Order of two Bloch levels at Γ in an orthorhombic lattice with space group Pna2₁

A particle in the infinite continuum has H = −∇² + V, with

V = −1.5 C₁ − 1.5 C₂ + 2 C₃ − 2 C₄
C₁ = cos x cos y
C₂ = sin y cos z
C₃ = sin x cos y sin z
C₄ = sin x cos y cos z

The coordinates are the phases bᵢ·r of the cell's reciprocal basis, so ∇² = ∂x² + 1.5∂y² + 2∂z², with energies in units of ħ²b₁²/2m. Reciprocal vectors G = (h, j, l) have integer entries, and |G|² = h² + 1.5j² + 2l².

At Bloch vector k = (0, 0, 0), sector A is even under (x, y, z) → (−x + π, y + π, z + π), and odd under (−x, −y, z + π). Sector B is even under (−x, −y, z + π), and odd under (x + π, −y + π, z). Bound their lowest levels, E_A and E_B, and Δ = E_B − E_A.

Bounds are rounded outwards (lower ones down, upper ones up). Percentages, and bounds on Δ for this V, come from the printed numbers.

Term by term V ≥ −(1.5×1 + 1.5×1 + 2×1 + 2×1) = −7, and subdividing the cell proves V ≥ v = −3.4.

Sector A has symmetrized waves of kinetic energy 1, 2.5, 3, …, of which 16 are needed.

function | kinetic energy t | mean square
f₁ = sin x | 1 | 1/2
f₂ = cos x cos z | 3 | 1/4
f₃ = cos y cos z | 3.5 | 1/4
f₄ = cos y sin z | 3.5 | 1/4
f₅ = sin x sin y cos z | 4.5 | 1/8
f₆ = sin 2x cos y | 5.5 | 1/4
f₇ = sin 2y | 6 | 1/2
f₈ = sin x cos 2y | 7 | 1/4
f₉ = cos 2x cos y cos z | 7.5 | 1/8
f₁₀ = cos 2x cos y sin z | 7.5 | 1/8
f₁₁ = cos x cos 2y cos z | 9 | 1/8
f₁₂ = sin x sin 2z | 9 | 1/4
f₁₃ = sin x cos 2z | 9 | 1/4
f₁₄ = sin 2y cos 2z | 14 | 1/4
f₁₅ = sin x cos 2y sin 2z | 15 | 1/8
f₁₆ = sin x cos 2y cos 2z | 15 | 1/8

C₁f₁ = (1/2) f₆
C₂f₁ = f₅
C₃f₁ = (1/2) f₄ − (1/2) f₁₀
C₄f₁ = (1/2) f₃ − (1/2) f₉
Vf₁ = −f₃ + f₄ − 1.5 f₅ − 0.75 f₆ + f₉ − f₁₀
C₁f₃ = (1/2) f₂ + (1/2) f₁₁
C₂f₃ = (1/4) f₇ + (1/4) f₁₄
C₃f₃ = (1/4) f₁₂ + (1/4) f₁₅
C₄f₃ = (1/4) f₁ + (1/4) f₈ + (1/4) f₁₃ + (1/4) f₁₆
Vf₃ = −0.5 f₁ − 0.75 f₂ − 0.375 f₇ − 0.5 f₈ − 0.75 f₁₁ + 0.5 f₁₂ − 0.5 f₁₃ − 0.375 f₁₄ + 0.5 f₁₅ − 0.5 f₁₆

So f₁ has energy θ = 1, and squared couplings (after normalization) w₃ = 1²/2 = 0.5, w₄ = 1²/2 = 0.5, w₅ = 1.5²/4 = 0.5625, w₆ = 0.75²/2 = 0.28125, w₉ = 1²/4 = 0.25 and w₁₀ = 1²/4 = 0.25. Orthogonal to f₁ and f₃, H ≥ t + v ≥ 2.5 − 3.4 = −0.9. So E = −0.91 is a lower bound if the Schur complement of H − E on f₁ and f₃ is nonnegative. Each other function lowers that by at most the product of its couplings over t + v − E, which leaves 1/2 × [[a, b], [b, c]], with
a = 1.91 − 0.5/1.01 − 0.5625/2.01 − 0.28125/3.01 − 0.5/5.01 ≥ 0.941
c = 2.205 − 0.28125/0.51 − 0.140625/3.51 − 0.125/4.51 − 0.390625/6.51 − 0.0703125/11.51 − 0.125/12.51 ≥ 1.509
b = −0.5
As a > 0 and ac ≥ b², E_A ≥ −0.91. From above, f₁ + u f₃ has energy (1 − u + 1.75 u²)/(1 + 0.5 u²), and u = 0.37 gives E_A ≤ 0.82.

Sector B starts at t = 1, 1.5, 2.5, …, of which twelve are needed.

function | t | mean square
g₁ = cos x | 1 | 1/2
g₂ = cos y | 1.5 | 1/2
g₃ = sin x sin z | 3 | 1/4
g₄ = sin x cos z | 3 | 1/4
g₅ = cos x sin y cos z | 4.5 | 1/8
g₆ = cos 2x cos y | 5.5 | 1/4
g₇ = cos x cos 2y | 7 | 1/4
g₈ = sin 2x cos y sin z | 7.5 | 1/8
g₉ = sin 2x cos y cos z | 7.5 | 1/8
g₁₀ = sin 2y cos z | 8 | 1/4
g₁₁ = sin x cos 2y sin z | 9 | 1/8
g₁₂ = sin x cos 2y cos z | 9 | 1/8

C₁g₁ = (1/2) g₂ + (1/2) g₆
C₂g₁ = g₅
C₃g₁ = (1/2) g₈
C₄g₁ = (1/2) g₉
Vg₁ = −0.75 g₂ − 1.5 g₅ − 0.75 g₆ + g₈ − g₉
C₁g₂ = (1/2) g₁ + (1/2) g₇
C₂g₂ = (1/2) g₁₀
C₃g₂ = (1/2) g₃ + (1/2) g₁₁
C₄g₂ = (1/2) g₄ + (1/2) g₁₂
Vg₂ = −0.75 g₁ + g₃ − g₄ − 0.75 g₇ − 0.75 g₁₀ + g₁₁ − g₁₂

Here θ = 1, and w₂ = 0.75² = 0.5625, w₅ = 1.5²/4 = 0.5625, w₆ = 0.75²/2 = 0.28125, w₈ = 1²/4 = 0.25 and w₉ = 1²/4 = 0.25. Keeping g₁ and g₂, with E = −0.94 below 2.5 − 3.4:
a = 1.94 − 0.5625/2.04 − 0.28125/3.04 − 0.5/5.04 ≥ 1.472
c = 2.44 − 1/0.54 − 0.28125/4.54 − 0.28125/5.54 − 0.5/6.54 ≥ 0.398
b = −0.75
As a > 0 and ac ≥ b², E_B ≥ −0.94. From above, g₁ + u g₂ has energy (1 − 1.5 u + 1.5 u²)/(1 + u²), and u = 0.72 gives E_B ≤ 0.46.

So far −1.76 ≤ Δ ≤ 1.37, which leaves the order open. Now let P project on a sector's n functions of least kinetic energy, listed above or not. Ritz's upper bound ignores the rest. Schur's lower bound keeps the couplings to them, but lowers V to −3.4 among them. Aronszajn's lowers W = V + 3.4 ≥ 0 to WP(PWP)⁻¹PW, and also bounds the second level, which Temple's inequality needs.

sector | n | Ritz (upper) | Schur | Aronszajn | Temple | (upper − best lower)/splitting | time
A | 1 | 1.00 | −0.91 | −0.91 | no bound | 783% | 4 ms
A | 4 | 1.00 | −0.83 | −0.44 | no bound | 590% | 5 ms
A | 9 | 0.44 | 0.27 | 0.29 | −0.18 | 62% | 7 ms
A | 22 | 0.354 | 0.337 | 0.338 | 0.236 | 6.6% | 6 ms
A | 50 | 0.34141 | 0.34115 | 0.34115 | 0.33793 | 0.11% | 14 ms
A | 111 | 0.3411900 | 0.3411873 | 0.3411874 | 0.3411276 | 0.0011% | 35 ms
B | 1 | 1.00 | −2.11 | −1.93 | no bound | 1201% | 5 ms
B | 3 | 0.46 | −1.01 | −0.68 | no bound | 467% | 6 ms
B | 7 | 0.24 | 0.00 | 0.02 | −1.00 | 90% | 6 ms
B | 18 | 0.109 | 0.092 | 0.093 | 0.004 | 6.6% | 6 ms
B | 43 | 0.09813 | 0.09716 | 0.09719 | 0.08506 | 0.39% | 12 ms
B | 97 | 0.0973238 | 0.0973203 | 0.0973204 | 0.0972377 | 0.0014% | 28 ms

Hence −0.2438696 ≤ Δ ≤ −0.2438636, and B is lower. Among all the levels at this k (uncertified), E_A is band 3 and E_B is band 2.

First-order perturbation theory gives Δ = 0, missing the splitting. Second order gives 1 − 1/2.5 − 0.5625/3.5 − 0.28125/4.5 − 0.5/6.5 ≈ 0.300 for A, which is provably too low, by about 17% of |Δ|. For B it gives 1 − 0.5625/0.5 − 0.5625/3.5 − 0.28125/4.5 − 0.5/6.5 ≈ −0.425, which is provably too low, by about 214% of |Δ|.

With λV in place of V, the two unrounded second-order sums predict Δ ≈ −0.725 λ².

λ | predicted | certified Δ
−1 | −0.725 | [−0.244, −0.243]
0.25 | −0.0453 | [−0.0395, −0.0394]
0.5 | −0.181 | [−0.118, −0.117]
1 | −0.725 | [−0.244, −0.243]
2 | −2.90 | [−0.284, −0.283]
4 | −11.6 | [−0.160, −0.159]